The Neumann gap of a polyomino of 23 squares

· · · A B · · ·
· · · C D · · ·
· · E F G H I ·
· · J K L M N O
P Q R S T · · ·
· · · U V · · ·
· · · W · · · ·

With ∂ψ/∂n = 0 on the boundary of these 23 unit squares, the continuum −∇² has λ₁ = 0. Bound λ₂. Refine the bounds with high-order elements.

Bounds are rounded outwards (lower ones down, upper ones up). Widths come from the printed bounds.

Let m be the mean of ψ on a square. Over adjacent pairs, Σ(m − m′)² ≤ ∫|∇ψ|², and the variance within the squares is at most ∫|∇ψ|²/π². Adding the variances between and within them gives 1/λ₂ ≤ 1/a + 1/π², where a is the gap of the squares' graph Laplacian.

Dropping BD, DG, EJ, GL, HM, IN, RS, ST and UV leaves a tree. Join every pair of squares by its path. By Cauchy–Schwarz, 23/a is at most the largest total length of the paths through one link.

link | smaller side | sizes | each side's summed distances to it | total length
FK | ABCDEFGHI | 9, 14 | 15, 31 | 9×14 + 14×15 + 9×31 = 615
KL | LMNOTV | 6, 17 | 9, 40 | 6×17 + 17×9 + 6×40 = 495
JK | JPQR | 4, 19 | 6, 45 | 4×19 + 19×6 + 4×45 = 370
CF | ABCD | 4, 19 | 4, 52 | 4×19 + 19×4 + 4×52 = 360
JR | PQR | 3, 20 | 3, 64 | 3×20 + 20×3 + 3×64 = 312
LM | MNO | 3, 20 | 3, 60 | 3×20 + 20×3 + 3×60 = 300
FG | GHI | 3, 20 | 3, 54 | 3×20 + 20×3 + 3×54 = 282
KS | SUW | 3, 20 | 3, 49 | 3×20 + 20×3 + 3×49 = 267
QR | PQ | 2, 21 | 1, 84 | 2×21 + 21×1 + 2×84 = 231
MN | NO | 2, 21 | 1, 80 | 2×21 + 21×1 + 2×80 = 223
GH | HI | 2, 21 | 1, 74 | 2×21 + 21×1 + 2×74 = 211
AC | AB | 2, 21 | 1, 72 | 2×21 + 21×1 + 2×72 = 207
SU | UW | 2, 21 | 1, 69 | 2×21 + 21×1 + 2×69 = 201
LT | TV | 2, 21 | 1, 63 | 2×21 + 21×1 + 2×63 = 189
PQ | P | 1, 22 | 0, 105 | 22 + 105 = 127
NO | O | 1, 22 | 0, 101 | 22 + 101 = 123
HI | I | 1, 22 | 0, 95 | 22 + 95 = 117
AB | B | 1, 22 | 0, 93 | 22 + 93 = 115
UW | W | 1, 22 | 0, 90 | 22 + 90 = 112
TV | V | 1, 22 | 0, 84 | 22 + 84 = 106
CD | D | 1, 22 | 0, 74 | 22 + 74 = 96
EF | E | 1, 22 | 0, 59 | 22 + 59 = 81

So a ≥ 23/615 and λ₂ ≥ 0.0372. The full Laplacian has the diagonal (2, 2, 3, 3, 2, 4, 4, 3, 2, 3, 4, 4, 3, 3, 1, 1, 2, 3, 4, 3, 3, 2, 1). With 0.184 taken off it, the pivots are 1.82, 1.27, 2.03, 1.01, 1.82, 2.27, 1.55, 2.17, 1.36, 1.98, 1.70, 0.588, −4.17, 3.84, 0.556, 0.816, 0.591, 0.636, 1.69, 2.50, 2.17, 0.802, 0.0011. Only M's is negative, so a > 0.184 and λ₂ ≥ 0.180. From above, try a bilinear ψ with these corner values:

  ·   ·   ·  −8  −8  −8   ·   ·   ·
  ·   ·   ·  −7  −7  −8   ·   ·   ·
  ·   ·   2  −2  −5  −8 −12 −14   ·
  ·   ·   4   3  −1  −7 −12 −16 −18
 23  21  12   7   3  −2 −12 −17 −18
 23  20  15  10   7   6   ·   ·   ·
  ·   ·   ·  11  10   8   ·   ·   ·
  ·   ·   ·  12  12   ·   ·   ·   ·

Summed from A to W, ∫|∇ψ|² = (6 + 4 + 96 + 34 + 120 + 196 + 168 + 124 + 64 + 286 + 192 + 304 + 400 + 124 + 16 + 40 + 316 + 204 + 148 + 286 + 52 + 52 + 16)/6 = 1624/3, ∫ψ² = (2028 + 2164 + 1038 + 1780 + 168 + 154 + 1074 + 3484 + 6592 + 1660 + 420 + 262 + 2644 + 7372 + 10720 + 17050 + 10558 + 4458 + 1714 + 580 + 3274 + 2188 + 4564)/36 = 42973/18 and ∫ψ = 1. Without its mean, ψ gives λ₂ ≤ 0.227. On triangles of diameter h, Crouzeix–Raviart elements with Liu's correction, and conforming linear ones, give these lower and upper bounds:

h | edges | lower | upper | width/upper | time
1 | 153 | 0.194 | 0.227 | 15% | 8 ms
1/2 | 582 | 0.203 | 0.216 | 6.0% | 20 ms
1/4 | 2268 | 0.2066 | 0.2115 | 2.3% | 50 ms
1/8 | 8952 | 0.2080 | 0.2100 | 0.95% | 0.3 s (also bounding λ₃ to λ₆)

The finest mesh also proves λ₃ ≥ ρ = 0.307. For a normalized trial state u of energy Λ < ρ and a field σ with div σ = −Λu and σ·n = 0 on the walls, let η² = ∫|σ − ∇u|². Lehmann–Goerisch gives 1/λ₂ ≤ 1/Λ + ρη²/(Λ²(ρ − Λ)).

degree | triangles | η² | lower | upper Λ | width/upper | time
2 | 92 | 0.0036 | 0.200 | 0.212 | 5.7% | 10 ms
3 | 260, graded | 4.8×10⁻⁵ | 0.20886 | 0.20902 | 0.077% | 30 ms
4 | 428, graded | 1.34×10⁻⁶ | 0.2089787 | 0.20898293 | 0.0020% | 80 ms